Grand potential of free fermions on the bilayer Lieb lattice with two types of bond at T = 1

The infinite bilayer Lieb lattice has sites A to F in each cell (r₁,r₂). With a bare letter meaning cell 0, the bonds of type 1 are the translates of A–C, A–C(−1,0), A–E, A–E(0,−1), B–D, B–D(−1,0), B–F, B–F(0,−1), C–D and E–F; those of type 2 are the translates of A–B. Spinless fermions hop with the one-particle matrix h, whose elements are −2 on type 1 and −1 on type 2, at zero chemical potential. With Boltzmann's constant 1, bound W = −T ln 2 − Ω, where Ω is the grand potential per site.

Bounds are rounded outwards (lower ones down, upper ones up), and the gaps between them come from the printed numbers. The factor by which the site weights grow is rounded up to a multiple of 1/2.

Over h's eigenvalues ε, Ω = ⟨ε⟩/2 − T⟨ln 2cosh(ε/2T)⟩. So W is the mean of g(x) = ln cosh((1/2)√x) over the spectrum of x = h². As a sum of T ln(1 + x/ν²) over Matsubara frequencies ν, g has derivatives of alternating sign. The absolute entries of h map the site weights (4, 4, 3, 3, 3, 3) to (28, 28, 22, 22, 22, 22), at most 15/2 times as much, so x ≤ 225/4.

Summing the squares in a row of hᵏ gives the diagonal of h²ᵏ.
At A and B, h²: 4×2² + 1² = 17; h⁴: 17² + 4×6² + 4×4² = 497; h⁶: 65² + 4×54² + 4×16² + 12×8² = 17681; h⁸: 497² + 4×270² + 4×172² + 12×48² + 4×32² + 4×16² = 689713.
At C, D, E and F, h²: 3×2² = 12; h⁴: 12² + 2×6² + 6×4² = 312; h⁶: 2×54² + 48² + 6×20² + 6×8² = 10920; h⁸: 312² + 2×270² + 6×164² + 6×48² + 2×32² + 14×16² = 423976.

For k = 0, 1, …, the moments mₖ = ⟨xᵏ⟩ begin 1, 41/3, 1121/3, 39521/3, 512555, 21047307, 2689868993/3, 39260004555. The means of (225/4 − x)xᵏ begin 511/12, 4741/12, 94141/12, 913855/4, 31135647/4, 3447456253/12.

A Gauss, Radau or Lobatto rule replaces the spectrum by a few weighted nodes with the same moments up to order K, fixing none, one or both ends of x's range as nodes. The others are the roots of a polynomial that is orthogonal under the weight which vanishes at those ends. The rule integrates a Hermite interpolant of g, whose remainder has one sign, so rules with a node at 0 give lower bounds and the others upper bounds.
K = 1: Lobatto gives (511/675) g(0) + (164/675) g(225/4), so W ≥ 0.742.
   Gauss gives g(41/3), so W ≤ 1.180.
K = 2: Radau gives 0.5001 g(0) + 0.4999 g(1121/41), so W ≥ 0.963.
   Radau gives 0.9066 g(4741/511) + 0.09343 g(225/4) ≈ 0.7944 + 0.2857, so W ≤ 1.081.
K = 3: Lobatto gives 0.4033 g(0) + 0.54671 g(19.857) + 0.04997 g(225/4) ≈ 0 + 0.845 + 0.153, so W ≥ 0.998.
   Gauss, from the roots of 841x² − 36301x + 181860, gives 0.7505 g(5.785) + 0.24946 g(37.379) ≈ 0.4472 + 0.5902, so W ≤ 1.038.
K = 4: Radau, from the roots of 45465x² − 2342653x + 20226628, gives 0.2570 g(0) + 0.55650 g(10.969) + 0.18646 g(40.557) ≈ 0 + 0.5557 + 0.4648, so W ≥ 1.020.
   Radau, from the roots of x² − 37.248x + 161.35, gives 0.7006 g(5.004) + 0.2783 g(32.24) + 0.02111 g(225/4) ≈ 0.369 + 0.598 + 0.065, so W ≤ 1.032.
K = 5: Lobatto, from the roots of x² − 44.67673x + 308.8688, gives 0.1926 g(0) + 0.571567 g(8.54947) + 0.222826 g(36.1273) + 0.012977 g(225/4) ≈ 0 + 0.46934 + 0.51575 + 0.03968, so W ≥ 1.0247.
   Gauss, from the roots of 243709x³ − 17464326x² + 320221853x − 1061069972, gives 0.631632 g(4.23309) + 0.25277 g(23.317) + 0.1156 g(44.11) ≈ 0.28792 + 0.43709 + 0.30390, so W ≤ 1.0290.

Gaps are relative to the last row's midpoint, W ≈ 1.03, and some odd K are skipped.
K | W ≥ | W ≤ | gap/W
6 | 1.0269 | 1.0283 | 0.14%
7 | 1.02734 | 1.02787 | 0.051%
8 | 1.02759 | 1.02778 | 0.018%
10 | 1.027666 | 1.027695 | 0.0028%
12 | 1.0276744 | 1.0276787 | 0.00042%
14 | 1.02767576 | 1.02767642 | 6.4×10⁻⁵%
These rules and 20 exact moments took 0.2 s. The high-temperature series begins 41/24 − 1121/576 + 39521/8640 − 1742687/129024 ≈ −9.170, with growing terms. At K = 8, knowing only x ≤ 225/2 gives W ≤ 1.02782, and having no ceiling W ≤ 1.02787, which multiply the gap by 1.2 and 1.5.

Now reverse the hopping's sign on the bond A–E and its translates.
At A and B, h²: 4×2² + 1² = 17; h⁴: 17² + 3×6² + 4×4² + 2² = 465; h⁶: 3×54² + 49² + 46² + 2×16² + 14×8² = 14673.
At C and D, h²: 3×2² = 12; h⁴: 12² + 2×6² + 6×4² = 312; h⁶: 2×54² + 48² + 4×20² + 6×8² + 2×4² = 10152.
At E and F, h²: 3×2² = 12; h⁴: 12² + 6² + 6×4² + 2² = 280; h⁶: 54² + 46² + 40² + 2×20² + 6×8² + 4×4² = 7880.
The moments become 1, 41/3, 1057/3, 32705/3, 1102337/3, 38971201/3, …, first differing at m₂. With the same K for both models, it takes K = 6 to prove that this raises Ω, by W ≤ 1.0248 against the old bound, W ≥ 1.0269.